The transverse-field Ising model on a 3×3 grid, at Γ = 1.5

With Pauli matrices on 9 sites, H = C − Γ Σ Xᵢ and C = Σ J ZᵢZⱼ over 12 bonds:
J = 2 on 1–4, 2–5, 5–6, 8–9
J = 1 on 1–2, 4–7, 6–9, 7–8
J = −1 on 2–3, 3–6, 4–5, 5–8
Bound the lowest energy E₀.

Bounds are rounded outwards (lower ones down, upper ones up), and the values g(b) are rounded down before they are summed. Errors come from the printed bounds.

C is least, −12, in 4 configurations, such as {4,5,8} down, which frustrates 1–2, 6–9. So −12 − 9×1.5 = −25.5 ≤ E₀ ≤ −13.5, the energy with every X = 1. Give each site half of its bonds' energy, of size at most ½Σ|J|. Xᵢ anticommutes with that, so E₀ ≥ −2×√(1.5² + 1²) − 2×√(1.5² + 1.5²) − 4×√(1.5² + 2²) − √(1.5² + 3²) ≥ −21.203. That ignores frustration. Sharing out only 0.95C, and bounding the rest by C's minimum, E₀ ≥ −0.05×12 − 2×√(1.5² + 0.95²) − 2×√(1.5² + 1.425²) − 4×√(1.5² + 1.9²) − √(1.5² + 2.85²) ≥ −21.193.

No off-diagonal element is positive, so E₀ ≥ min Hψ/ψ over configurations, for any ψ > 0 (Barta). Take ψ = r^(C/2) with r = 0.77. If flipping site i raises C by 2bᵢ, then Hψ/ψ = Σ g(bᵢ) with g(b) = −b/2 − 1.5×0.77ᵇ, which is at least −3.313 at b = 6, −2.528 at 4, −2.185 at 3, −1.89 at 2, −1.655 at 1, −1.5 at 0, −1.449 at −1, −1.53 at −2, −1.786 at −3, −2.268 at −4, −4.197 at −6. The worst configuration at each value of C:
C | configurations | down spins of the worst | Hψ/ψ
−12 | 4 | {4,5,8} | g(6) + 2g(4) + 4g(2) + 2g(1) ≥ −19.239
−10 | 12 | {1,2,3,6,7} | g(6) + 2g(4) + 3g(2) + g(1) + g(0) + g(−1) ≥ −18.643
−8 | 28 | {3,4,5,8} | g(6) + 2g(4) + g(2) + 2g(1) + 2g(0) + g(−2) ≥ −18.099
−6 | 44 | {1,2,3,6} | g(6) + g(4) + 3g(2) + g(1) + g(−1) + 2g(−2) ≥ −17.675
−4 | 44 | {4,5} | 2g(4) + 3g(2) + g(1) + g(0) + g(−3) + g(−4) ≥ −17.935
−2 | 72 | {1,5} | g(4) + g(3) + 3g(2) + g(0) + g(−2) + g(−3) + g(−4) ≥ −17.467
0 | 104 | {4,8} | 4g(2) + 2g(1) + 2g(−2) + g(−6) ≥ −18.127
2 | 72 | {1,2,3,5,6,7} | 3g(2) + g(1) + g(0) + g(−1) + 2g(−2) + g(−6) ≥ −17.531
4 | 44 | {3,4,8} | 3g(2) + 2g(1) + g(−2) + 2g(−4) + g(−6) ≥ −19.243
6 | 44 | {1,2,5,6,7} | 2g(2) + g(1) + g(−1) + 3g(−2) + g(−4) + g(−6) ≥ −17.939
8 | 28 | {3,4,7,8} | 2g(1) + 2g(0) + 2g(−2) + 2g(−4) + g(−6) ≥ −18.103
10 | 12 | {1,2,5,6} | g(1) + g(0) + g(−1) + 3g(−2) + 2g(−4) + g(−6) ≥ −17.927
12 | 4 | {2,5,6} | 2g(−1) + 4g(−2) + 2g(−4) + g(−6) ≥ −17.751
So Barta's bound is E₀ ≥ −19.243.

The eigenvector certifies −17.40553 ≤ E₀ ≤ −17.40552. It has mean X ≈ 0.74, and weight ≈ 0.19 on the 4 minima of C. Optimized Barta and Rayleigh bounds, with sizes counted after symmetry, and errors from that upper end relative to the 3.90552 that it gains below −13.5:
  log ψ ∝ C (1 parameter): −19.236 (47%) and −17.248 (4.0%)
  a weight per bond (6 parameters): −18.629 (31%) and −17.301 (2.7%)
  + ZᵢZⱼ at distance 2 (15 parameters): −17.701 (7.6%) and −17.393 (0.32%)
  + all ZᵢZⱼ (21 parameters): −17.629 (5.7%) and −17.3984 (0.18%)
  + any function of each bᵢ (26 parameters): −17.534 (3.3%) and −17.4022 (0.085%)
Minimizing ⟨H⟩ subject only to ⟨O†O⟩ ≥ 0 needs no enumeration. It gives −17.902 (13%; 69 moments) with O spanned by 1 and single Paulis, −17.902 (13%; 133 moments) with bond ZZ too and −17.429 (0.60%; 730 moments, 0.2 s) with all bond strings.

The two simple lower bounds at other fields, each retuned, with wC shared out among the sites and the rest bounded by C's minimum:
Γ | w | anticommutation ≥ | r | Barta ≥ | E₀ ≤
0.25 | 0.15 | −13.54 | 0.545 | −12.63 | −12.14
1 | 0.6 | −18.14 | 0.715 | −16.14 | −14.44
3 | 1 | −31.70 | 0.858 | −30.44 | −29.00
10 | 1 | −91.56 | 0.9516 | −91.10 | −90.60